The one-dimensional soft-Coulomb model of [He–Li–He]³⁺

Four electrons on a continuous line repel by w(r) = 1/√(r² + 1), in atomic units. Fixed nuclei of charges 2, 3 and 2 at x = −1.5, 0 and 1.5 attract each with v(x) = −2/√((x + 1.5)² + 1) − 3/√(x² + 1) − 2/√((x − 1.5)² + 1). E is the lowest singlet. Nuclear repulsion is not included.

Bounds, including those on v, orbital energies and Onsager's cost, are rounded outwards (lower ones down, upper ones up). Gaps and the percentage recovered come from the printed numbers.

Cutting the line at ±7 with Neumann conditions can only lower E, and v ≥ −1.016 outside. With one, two, three or four electrons out there, their repulsion dropped and the rest bounded as below, the energy is at least −11.283 − 1.016 = −12.299, −8.609 − 2 × 1.016 = −10.641, −4.683 − 3 × 1.016 = −7.731 or −4 × 1.016 = −4.064. So a lower bound for |x| < 7 holds on the whole line, up to −12.299.

At the nuclei, v(0) = −2/√3.25 − 3 − 2/√3.25 = −5.219 and v(1.5) = −2/√10 − 3/√3.25 − 2 = −4.297. Inside the cuts, orbitals 1 to 4 have energies of at least −4.683, −3.806, −3.050, −2.328. Dropping w gives E ≥ −2 × 4.683 − 2 × 3.806 = −16.978.

Onsager: w is positive definite, so the four electrons with countercharges 1.2, 1.5 and 1.2 at −1.5, 0 and 1.5 have energy ≥ 0, self-terms included. In place of their repulsion, v becomes −0.8/√((x + 1.5)² + 1) − 1.5/√(x² + 1) − 0.8/√((x − 1.5)² + 1), at a cost of ½(4 + 1.2² + 1.5² + 1.2²)w(0) + 3.6w(1.5) + 1.44w(3) ≤ 7.018. The new levels inside the cuts give E ≥ −2 × 2.016 − 2 × 1.426 − 7.018 = −13.902, recovering 85% of w's effect (about 3.60).

A preliminary trial state gives E ≤ −13.37. Bazley's inequality w ≥ P[P(w + c)⁻¹P]⁻¹P − c holds for any projection P and shift c > 0. If P keeps the orbital products with energy under the cutoff −13.37 + 6c, all others stay at or above −13.37, and a finite matrix gives the bound. Projected singly, the pairs in the orbitals (1,1,2,2), even or odd under exchange, would trade means for harmonic means:
pair | number | ⟨w⟩ | 1/⟨1/(w + 0.2)⟩ − 0.2
(1,1) even | 1 | 0.776 | 0.734
(1,2) odd | 3 | 0.646 − 0.110 ≈ 0.536 | 0.502
(1,2) even | 1 | 0.646 + 0.110 ≈ 0.756 | 0.710
(2,2) even | 1 | 0.619 | 0.536
First order is about −16.978 + 0.776 + 3 × 0.536 + 0.756 + 0.619 ≈ −13.219. The cutoff −12.17 keeps 66 singlets and gives −13.386. The best trial state's main configurations in the first eight orbitals have these uncertified weights.
orbitals | energy | in that matrix's lowest state | in the best trial state
(1,1,2,2) | −2 × 4.683 − 2 × 3.806 = −16.978 | 0.8935 | 0.8908
(1,1,2,4) | −2 × 4.683 − 3.806 − 2.328 = −15.500 | 0.0599 | 0.0612
(1,2,2,3) | −4.683 − 2 × 3.806 − 3.050 = −15.345 | 0.0369 | 0.0376
(1,1,3,3) | −2 × 4.683 − 2 × 3.050 = −15.466 | 0.0090 | 0.0093
all others | – | 0.0007 | 0.0011

Rayleigh–Ritz with walls at ±7 gives upper bounds, and gaps are relative to w's effect, 3.60.
c | cutoff | Neumann states | lower | upper | gap | time
0.2 | −12.17 | 66 | −13.3858 | −13.3770 | 0.24% | 80 ms
0.5 | −10.37 | 198 | −13.3804 | −13.3777 | 0.075% | 0.14 s
1 | −7.37 | 796 | −13.37856 | −13.37805 | 0.014% | 0.50 s
With fewer states, Neumann cuts at ±2 give −14.014 inside but only −16.126 outside, and walls there give −12.014. Neumann cuts at ±4 give −13.389 inside and −13.114 outside, and walls there give −13.369. Altogether −13.37856 ≤ E ≤ −13.37805.

Moving the three nuclei gives:
spacings | nuclear repulsion | that plus E
0.5, 0.5 | 12w(0.5) + 4w(1) = 13.5616 | [−1.89176, −1.89077]
1, 1 | 12w(1) + 4w(2) = 10.2741 | [−4.23544, −4.23472]
1.5, 1.5 | 12w(1.5) + 4w(3) = 7.921313 | [−5.45725, −5.45673]
2, 2 | 12w(2) + 4w(4) = 6.3367 | [−5.95123, −5.95030]
3, 3 | 12w(3) + 4w(6) = 4.4523 | [−6.1855, −6.1818]
The total falls at each step outwards.